From DQG towards DQG+T1+T2, one inequality at a time: carbonyl selenide (OCSe), (8e, 6o)

The model geometry is linear, with these bond lengths in Å: C–O 1.15; C–Se 1.71. H is the Coulomb Hamiltonian of 8 electrons in the 6 natural orbitals of a ¹A₁ CASSCF/cc-pVDZ solution, with 20 inner orbitals (13 a₁, 1 a₂, 3 b₁, 3 b₂) kept full. This finite model is defined by its integrals in double precision, and its lower bounds say nothing about the continuum.

Orbitals (C2v labels; main atomic weights):
1 (b₁), 2 (b₂): π(C–Se); Se 4p 75%, C 2p 23%
3 (b₁), 4 (b₂): π(C–O); O 2p 74%, C 2p 16%
5 (b₁), 6 (b₂): π*(C–O, C–Se); C 2p 58%, O 2p 23%

The determinant Φ with occupations |222200⟩ lies at −2512.5592 hartree. E is H's lowest singlet eigenvalue, in millihartree (mEh) from there, and −E will be called the correlation energy. Starting from the DQG lower bound, how much does each short violated inequality of type T1 or T2 buy?

Energy bounds are rounded outwards (lower ones down, upper ones up). The gaps and percentages that follow come from the printed numbers.

⟨H⟩ is linear in the one- and two-electron density matrices (the moments), so its minimum under conditions that every state obeys is a lower bound, here certified in interval arithmetic. The minimizing moments are called the optimum. With annihilators a, occupations n = a†a and their total N, ⟨B†B⟩ ≥ 0 for any linear combination B of monomials aa (D), a†a† (Q) or a†a (G). For aaa (T1) or a†aa (T2), the three-electron terms cancel in ⟨B†B + BB†⟩ ≥ 0. The moments are spin-invariant, and obey the sum rules ⟨X(N − 8)⟩ = ⟨XS_z⟩ = 0 for X = 1 or a†a.

Full CI (57 ¹A₁ functions) gives a state Ψ with the leading weights |222200⟩ 0.944, |221111⟩ 0.021, |220220⟩ 0.012, |222002⟩ 0.012, |112211⟩ 0.0047, |022220⟩ 0.0020 and occupations 1.990, 1.990, 1.953, 1.953, 0.057, 0.057. Ψ proves E ≤ −81.554 and is numerically exact, so a lower bound's gap to that is its own slack. DQG gives E ≥ −84.50, a gap of 3.6% of the correlation energy, and DQG+T1+T2 gives E ≥ −81.984 (0.53%, in 0.4 s). Each step below finds a few monomials that expose a violation in the last optimum, imposes the condition on all their combinations (a small block of its matrix), and minimizes again. Progress is given as a share of the way from DQG to DQG+T1+T2. Moments are uncertified, and those of the DQG optimum include the occupations 1.988, 1.988, 1.949, 1.949, 0.063, 0.063.

Step 1. The optimum violates T2 on orbitals 3 [π(C–O)] and 5, 6 [π*(C–O, C–Se)]. Take B₁ = a†₆↓a₆↑a₅↑ and B₂ = a†₃↓a₅↑a₃↑ (braces are anticommutators).
rounded mean of | Ψ | DQG
{B₁†, B₁} = n₅↑n₆↑(1−n₆↓) + (1−n₅↑)(1−n₆↑)n₆↓ = n₆↓ + n₅↑n₆↑ − n₅↑n₆↓ − n₆↑n₆↓ | 0.01030 | 0.00929
{B₂†, B₂} = n₃↑(1−n₃↓)n₅↑ + (1−n₃↑)n₃↓(1−n₅↑) | 0.00079 | 0.00080
{B₁†, B₂} = −[n₅↑ + (1−n₅↑)]a†₃↓a†₆↑a₆↓a₃↑ = −a†₃↓a†₆↑a₆↓a₃↑ | −0.00206 | −0.00313
In the last column the cross term's size exceeds the Cauchy–Schwarz limit √(0.00929×0.00080) = 0.00273. For B = B₁ + 3B₂, ⟨B†B + BB†⟩ = 0.00929 + 9×0.00080 − 6×0.00313 = −0.00229, against 0.00505 in Ψ. Then E ≥ −84.49, up by 0.01, and 0.4% of the way.

Step 2. The optimum violates T2 on orbitals 3, 4 [π(C–O)] and 5, 6 [π*(C–O, C–Se)]. Take B₁ = a†₄↓a₆↑a₃↑, B₂ = a†₄↓a₅↑a₄↑ and B₃ = a†₃↓a₆↑a₄↑.
rounded mean of | Ψ | after step 1
{B₁†, B₁} = n₃↑(1−n₄↓)n₆↑ + (1−n₃↑)n₄↓(1−n₆↑) = n₄↓ − n₃↑n₄↓ + n₃↑n₆↑ − n₄↓n₆↑ | 0.02377 | 0.02638
{B₂†, B₂} = n₄↑(1−n₄↓)n₅↑ + (1−n₄↑)n₄↓(1−n₅↑) | 0.01300 | 0.01437
{B₃†, B₃} = (1−n₃↓)n₄↑n₆↑ + n₃↓(1−n₄↑)(1−n₆↑) | 0.00051 | 0.00058
{B₁†, B₂} = [(1−n₄↓) + n₄↓]a†₃↑a†₆↑a₅↑a₄↑ = a†₃↑a†₆↑a₅↑a₄↑ | 0.01732 | 0.01957
{B₁†, B₃} = −[n₆↑ + (1−n₆↑)]a†₃↑a†₃↓a₄↓a₄↑ = −a†₃↑a†₃↓a₄↓a₄↑ | −0.00258 | −0.00256
{B₂†, B₃} = −[n₄↑ + (1−n₄↑)]a†₃↓a†₅↑a₆↑a₄↓ = −a†₃↓a†₅↑a₆↑a₄↓ | −0.00187 | −0.00127
For B = 3B₁ − 4B₂ + 3B₃, the last column gives ⟨B†B + BB†⟩ = 9×0.02638 + 16×0.01437 + 9×0.00058 − 24×0.01957 − 18×0.00256 + 24×0.00127 = −0.01272, against 0.00928 in Ψ. Then E ≥ −84.46, up by 0.03, and 1.6% of the way.

Step 3. The optimum violates T2 on orbitals 3, 4 [π(C–O)] and 5, 6 [π*(C–O, C–Se)]. Take B₁ = a†₃↓a₅↑a₄↑ and B₂ = a†₃↓a₆↑a₃↑.
rounded mean of | Ψ | after step 2
{B₁†, B₁} = (1−n₃↓)n₄↑n₅↑ + n₃↓(1−n₄↑)(1−n₅↑) = n₃↓ − n₃↓n₄↑ − n₃↓n₅↑ + n₄↑n₅↑ | 0.02377 | 0.02629
{B₂†, B₂} = n₃↑(1−n₃↓)n₆↑ + (1−n₃↑)n₃↓(1−n₆↑) | 0.01300 | 0.01403
{B₁†, B₂} = [(1−n₃↓) + n₃↓]a†₄↑a†₅↑a₆↑a₃↑ = a†₄↑a†₅↑a₆↑a₃↑ | 0.01732 | 0.01947
In the last column the cross term's size exceeds the Cauchy–Schwarz limit √(0.02629×0.01403) = 0.01921. For B = 2B₁ − 3B₂, ⟨B†B + BB†⟩ = 4×0.02629 + 9×0.01403 − 12×0.01947 = −0.00221, against 0.00424 in Ψ. Then E ≥ −84.45, up by 0.01, and 2.0% of the way.

Step 4. The optimum violates T2 on orbitals 1 [π(C–Se)], 3, 4 [π(C–O)] and 5, 6 [π*(C–O, C–Se)]. Take B₁ = a†₃↓a₅↑a₄↑, B₂ = a†₅↓a₆↑a₅↑ and B₃ = a†₁↓a₆↑a₁↑, with {B₁†, B₃} = 0.
rounded mean of | Ψ | after step 3
{B₁†, B₁} = (1−n₃↓)n₄↑n₅↑ + n₃↓(1−n₄↑)(1−n₅↑) = n₃↓ − n₃↓n₄↑ − n₃↓n₅↑ + n₄↑n₅↑ | 0.02377 | 0.02611
{B₂†, B₂} = n₅↑(1−n₅↓)n₆↑ + (1−n₅↑)n₅↓(1−n₆↑) | 0.01030 | 0.00936
{B₃†, B₃} = n₁↑(1−n₁↓)n₆↑ + (1−n₁↑)n₁↓(1−n₆↑) | 0.00303 | 0.00343
{B₁†, B₂} = −[n₅↑ + (1−n₅↑)]a†₄↑a†₅↓a₆↑a₃↓ = −a†₄↑a†₅↓a₆↑a₃↓ | −0.01367 | −0.01465
{B₂†, B₃} = [n₆↑ + (1−n₆↑)]a†₁↓a†₅↑a₅↓a₁↑ = a†₁↓a†₅↑a₅↓a₁↑ | −0.00249 | −0.00250
For B = B₁ + 2B₂ + B₃, the last column gives ⟨B†B + BB†⟩ = 0.02611 + 4×0.00936 + 0.00343 − 4×0.01465 − 4×0.00250 = −0.00162, against 0.00336 in Ψ. Then E ≥ −84.45, with no visible gain.

Step 5. The optimum violates T2 on orbitals 3, 4 [π(C–O)] and 5 [π*(C–O, C–Se)]. Take B₁ = a†₄↓a₅↑a₄↑, B₂ = a†₅↓a₅↑a₃↑ and B₃ = a†₃↓a₅↑a₃↑.
rounded mean of | Ψ | after step 4
{B₁†, B₁} = n₄↑(1−n₄↓)n₅↑ + (1−n₄↑)n₄↓(1−n₅↑) = n₄↓ − n₄↑n₄↓ + n₄↑n₅↑ − n₄↓n₅↑ | 0.01300 | 0.01463
{B₂†, B₂} = n₃↑n₅↑(1−n₅↓) + (1−n₃↑)(1−n₅↑)n₅↓ | 0.00314 | 0.00308
{B₃†, B₃} = n₃↑(1−n₃↓)n₅↑ + (1−n₃↑)n₃↓(1−n₅↑) | 0.00079 | 0.00094
{B₁†, B₂} = −[n₅↑ + (1−n₅↑)]a†₄↑a†₅↓a₄↓a₃↑ = −a†₄↑a†₅↓a₄↓a₃↑ | −0.00020 | −0.00017
{B₁†, B₃} = [n₅↑ + (1−n₅↑)]a†₃↓a†₄↑a₄↓a₃↑ = a†₃↓a†₄↑a₄↓a₃↑ | −0.00266 | −0.00374
{B₂†, B₃} = −[n₃↑n₅↑ − (1−n₃↑)(1−n₅↑)]a†₃↓a₅↓ = (1 − n₃↑ − n₅↑)a†₃↓a₅↓ | 0.00058 | 0.00094
For B = B₁ − B₂ + 4B₃, the last column gives ⟨B†B + BB†⟩ = 0.01463 + 0.00308 + 16×0.00094 + 2×0.00017 − 8×0.00374 − 8×0.00094 = −0.00435, against 0.00326 in Ψ. Then E ≥ −84.43, up by 0.02, and 2.8% of the way.

Step 6. The optimum violates T2 on orbitals 1, 2 [π(C–Se)], 3, 4 [π(C–O)] and 5, 6 [π*(C–O, C–Se)]. Take B₁ = a†₄↓a₆↑a₃↑, B₂ = a†₆↓a₆↑a₅↑ and B₃ = a†₂↓a₆↑a₁↑.
rounded mean of | Ψ | after step 5
{B₁†, B₁} = n₃↑(1−n₄↓)n₆↑ + (1−n₃↑)n₄↓(1−n₆↑) = n₄↓ − n₃↑n₄↓ + n₃↑n₆↑ − n₄↓n₆↑ | 0.02377 | 0.02605
{B₂†, B₂} = n₅↑n₆↑(1−n₆↓) + (1−n₅↑)(1−n₆↑)n₆↓ | 0.01030 | 0.00942
{B₃†, B₃} = n₁↑(1−n₂↓)n₆↑ + (1−n₁↑)n₂↓(1−n₆↑) | 0.00449 | 0.00623
{B₁†, B₂} = [n₆↑ + (1−n₆↑)]a†₃↑a†₆↓a₅↑a₄↓ = a†₃↑a†₆↓a₅↑a₄↓ | 0.01367 | 0.01471
{B₁†, B₃} = [n₆↑ + (1−n₆↑)]a†₂↓a†₃↑a₄↓a₁↑ = a†₂↓a†₃↑a₄↓a₁↑ | −0.00020 | 0.00043
{B₂†, B₃} = [n₆↑ + (1−n₆↑)]a†₂↓a†₅↑a₆↓a₁↑ = a†₂↓a†₅↑a₆↓a₁↑ | 0.00299 | 0.00327
For B = B₁ − 2B₂ + B₃, the last column gives ⟨B†B + BB†⟩ = 0.02605 + 4×0.00942 + 0.00623 − 4×0.01471 + 2×0.00043 − 4×0.00327 = −0.00110, against 0.00242 in Ψ. Then E ≥ −84.42, up by 0.01, and 3.2% of the way.

Step 7. The optimum violates T2 on orbitals 3, 4 [π(C–O)] and 6 [π*(C–O, C–Se)]. Take B₁ = a†₃↓a₆↑a₃↑, B₂ = a†₆↓a₆↑a₄↑ and B₃ = a†₄↓a₆↑a₄↑.
rounded mean of | Ψ | after step 6
{B₁†, B₁} = n₃↑(1−n₃↓)n₆↑ + (1−n₃↑)n₃↓(1−n₆↑) = n₃↓ − n₃↑n₃↓ + n₃↑n₆↑ − n₃↓n₆↑ | 0.01300 | 0.01435
{B₂†, B₂} = n₄↑n₆↑(1−n₆↓) + (1−n₄↑)(1−n₆↑)n₆↓ | 0.00314 | 0.00306
{B₃†, B₃} = n₄↑(1−n₄↓)n₆↑ + (1−n₄↑)n₄↓(1−n₆↑) | 0.00079 | 0.00086
{B₁†, B₂} = [n₆↑ + (1−n₆↑)]a†₃↑a†₆↓a₄↑a₃↓ = a†₃↑a†₆↓a₄↑a₃↓ | 0.00020 | 0.00025
{B₁†, B₃} = [n₆↑ + (1−n₆↑)]a†₃↑a†₄↓a₄↑a₃↓ = a†₃↑a†₄↓a₄↑a₃↓ | −0.00266 | −0.00358
{B₂†, B₃} = −[n₄↑n₆↑ − (1−n₄↑)(1−n₆↑)]a†₄↓a₆↓ = (1 − n₄↑ − n₆↑)a†₄↓a₆↓ | −0.00058 | −0.00090
For B = B₁ + B₂ + 4B₃, the last column gives ⟨B†B + BB†⟩ = 0.01435 + 0.00306 + 16×0.00086 + 2×0.00025 − 8×0.00358 − 8×0.00090 = −0.00417, against 0.00326 in Ψ. Then E ≥ −84.41, up by 0.01, and 3.6% of the way.

Step 8. The optimum violates T2 on orbitals 1, 2 [π(C–Se)], 3, 4 [π(C–O)] and 5, 6 [π*(C–O, C–Se)]. Take B₁ = a†₅↓a₄↑a₂↑, B₂ = a†₄↓a₆↑a₃↑, B₃ = a†₄↓a₅↑a₄↑ and B₄ = a†₁↓a₆↑a₄↑, with {B₁†, B₂} = 0.
rounded mean of | Ψ | after step 7
{B₁†, B₁} = n₂↑n₄↑(1−n₅↓) + (1−n₂↑)(1−n₄↑)n₅↓ = n₅↓ + n₂↑n₄↑ − n₂↑n₅↓ − n₄↑n₅↓ | 0.95188 | 0.94884
{B₂†, B₂} = n₃↑(1−n₄↓)n₆↑ + (1−n₃↑)n₄↓(1−n₆↑) | 0.02377 | 0.02586
{B₃†, B₃} = n₄↑(1−n₄↓)n₅↑ + (1−n₄↑)n₄↓(1−n₅↑) | 0.01300 | 0.01437
{B₄†, B₄} = (1−n₁↓)n₄↑n₆↑ + n₁↓(1−n₄↑)(1−n₆↑) | 0.00204 | 0.00175
{B₁†, B₃} = [n₄↑ + (1−n₄↑)]a†₂↑a†₄↓a₅↓a₅↑ = a†₂↑a†₄↓a₅↓a₅↑ | −0.00232 | −0.00439
{B₁†, B₄} = [n₄↑ + (1−n₄↑)]a†₁↓a†₂↑a₆↑a₅↓ = a†₁↓a†₂↑a₆↑a₅↓ | 0.03545 | 0.03581
{B₂†, B₃} = [(1−n₄↓) + n₄↓]a†₃↑a†₆↑a₅↑a₄↑ = a†₃↑a†₆↑a₅↑a₄↑ | 0.01732 | 0.01919
{B₂†, B₄} = [n₆↑ + (1−n₆↑)]a†₁↓a†₃↑a₄↓a₄↑ = a†₁↓a†₃↑a₄↓a₄↑ | −0.00033 | −0.00052
{B₃†, B₄} = −[n₄↑ + (1−n₄↑)]a†₁↓a†₅↑a₆↑a₄↓ = −a†₁↓a†₅↑a₆↑a₄↓ | −0.00026 | 0.00032
For B = B₁ − 12B₂ + 16B₃ − 16B₄, the last column gives ⟨B†B + BB†⟩ = 0.94884 + 144×0.02586 + 256×0.01437 + 256×0.00175 − 32×0.00439 − 32×0.03581 − 384×0.01919 − 384×0.00052 − 512×0.00032 = −0.21948, against 0.37188 in Ψ. Then E ≥ −84.39, up by 0.02, and 4.4% of the way.

Some later steps, taken in the same way:
step | type | the block's lowest eigenvalue | E ≥ | of the way | gap over −E
10 | T2 | −0.00052 | −84.37 | 5.2% | 3.5%
15 | T2 | −0.00024 | −84.28 | 8.7% | 3.3%
20 | T2 | −0.00017 | −84.24 | 10% | 3.3%
30 | T2 | −0.000084 | −84.19 | 12% | 3.2%
37 | T2 | −0.000005 | −84.19 | 12% | 3.2%

At step 10, withdrawing the block of step 1, 2, 3, 4, 5, 6, 7 or 8 would cost under 0.01, 0.03, under 0.01, under 0.01, 0.03, under 0.01, under 0.01 or 0.03 mEh. After step 37 the search finds nothing more to add. After step 37, the whole matrices still have an eigenvalue of −0.0019 in T1 and −0.0027 in T2.